Seven s and d bosons between the U(5), O(6) and SU(3) limits: the lowest L = 4 level

In the interacting boson model of a nucleus, seven bosons occupy one s and five d states. With n_d the number of d bosons, d̃_m = (−1)^m d_(−m) and T_k = [d† × d̃] coupled to rank k,
H = 25 n_d − Q·Q + 5 T₄·T₄, Q = d†s + s†d̃ − 0.6 (√7/2) T₂,
in units of the quadrupole strength. Bound E, the lowest energy with angular momentum L = 4.

Bounds are rounded outwards (lower ones down, upper ones up), and gaps come from the printed numbers. In the pair matrices, diagonal elements are rounded down, and the others away from zero.

Q = 0.4 Q′ + 0.6 Q″ mixes generators of O(6) and SU(3), so Q·Q = 0.4 Q′·Q′ + 0.6 Q″·Q″ − 0.42 T₂·T₂. In the labels σ of O(6) and τ of O(5), Q′·Q′ = σ(σ + 4) − τ(τ + 3), while Q″·Q″ = C/2 − 3L(L + 1)/8 with the SU(3) Casimir C = λ² + μ² + λμ + 3λ + 3μ, and T₂·T₂ = [4n_d(n_d + 5) − 4τ(τ + 3) + L(L + 1)]/14. Also T₄·T₄ = 18n_d(n_d + 5)/35 − [3τ(τ + 3) + L(L + 1)]/14. So at L = 4, H = f − 0.4 σ(σ + 4) − 0.3 C, with f = (1346/35) n_d + (471/175) n_d² − (277/350) τ(τ + 3) − 143/70, and E is at least the sum of the parts' minima. This L allows τ = 2, 3, 4, 5, 6, … with n_d = τ, τ + 2, …, and f is least at n_d = 2, τ = 2. With σ ≤ 7 and C ≤ 14·17 (at λ = 14, μ = 0), E ≥ 27203/350 − 30.8 − 71.4 ≥ −24.48. The first two parts both conserve τ, and together are tridiagonal in n_d, since σ(σ + 4) = 7·11 − P†P with P = d̃·d̃ − s². At τ = 2 the diagonal is (19223/350, 58007/350, 106567/350) and the off-diagonal −0.4·(√360, √264), with no eigenvalue below 54.40. Next, τ = 3 has none below 96.96, τ = 4 none below 144.10 and τ = 5 none below 195.80, nor do the remaining τ. So E ≥ 54.40 − 71.4 ≥ −17.00.

H is also a sum over 21 pairs, once one-body terms are shared among 6 partners. On the pair states (s², d²) of spin 0, (sd, d²) of spin 2 and d² of spin 4, the pair Hamiltonian, rounded so that its lowest eigenvalues can only fall, is [−1.6667, −4.4722; −4.4722, 27.53], [2.5616, 2.245; 2.245, 16.2028] and 10.5728, with lowest eigenvalues ≥ −2.3364, 2.2016 and 10.5728. So E ≥ 21·(−2.3364) ≥ −49.07. Fixing ⟨L·L⟩ = 20 gives −19.49.

Squares of one-body operators can't be negative, so they can be subtracted from H first, as can any multiple of L·L − 20, which vanishes in this sector. The best choice, rounded, is O₁†·O₁ + 1.17 (L·L − 20), with O₁ = −0.3 d†s + 1.6 s†d̃. The pair matrices become [−0.7024, −2.3256; −2.3256, 39.4909], [−0.6458, 2.245; 2.245, 21.1438] and −0.8662, with lowest eigenvalues ≥ −0.8366, −0.8747 and −0.8662. So E ≥ 21·(−0.8747) ≥ −18.37. Unrounded, the bound is −17.58. Reoptimized, it falls to −19.49 without the squares of rank 2, while any other one kind can be left out to these digits.

The lowest L = 4 states of the three symmetry limits, and diagonalization (48 states), give upper bounds. The relaxations' moments are uncertified.
source | bound on E | ⟨n_d⟩ | ⟨n_d²⟩ | ⟨Q·Q⟩ | ⟨T₄·T₄⟩
U(5) vibrator | ≤ 19.53 | 2.00 | 4.00 | 48.62 | 3.63
O(6) γ-soft rotor | ≤ 64.94 | 3.25 | 12.04 | 71.19 | 10.98
SU(3) rotor | ≤ 120.82 | 4.56 | 22.35 | 85.20 | 18.38
diagonalization | ≤ 13.83 | 2.12 | 4.69 | 60.26 | 4.21
with squares (30 ms) | ≥ −17.58 | 0.74 | 5.01 | 44.30 | 1.66
pairs and L·L (20 ms) | ≥ −19.49 | 0.80 | 5.63 | 50.89 | 2.26
So −17.00 ≤ E ≤ 13.83, with the lower bound from the tridiagonal matrices. Relative to the quadrupole energy 60.26, the gaps are 64% for the separate Casimirs, 51% for the tridiagonal bound, 55% for pairs with ⟨L·L⟩ fixed and 52% with squares. Those last two fix only the mean of L·L, and mixing 2/21 of the true L = 14 level into the L = 0 one meets that at the energy (2/21)·222.03 + (19/21)·(−40.79) ≈ −15.76, which no positivity condition could exclude.

Two lower bounds and the upper bound, for even L up to 8:
L | tridiagonal | with squares | E ≤
0 | −86.21 | −40.87 | −40.79
2 | −53.53 | −33.91 | −15.52
4 | −17.00 | −17.58 | 13.83
6 | 23.32 | 8.73 | 47.33
8 | 67.39 | 46.61 | 84.95
E(2) − E(0) lies between 6.88 and 25.35, and the ratio [E(4) − E(0)]/[E(2) − E(0)] between 0.94 and 7.94.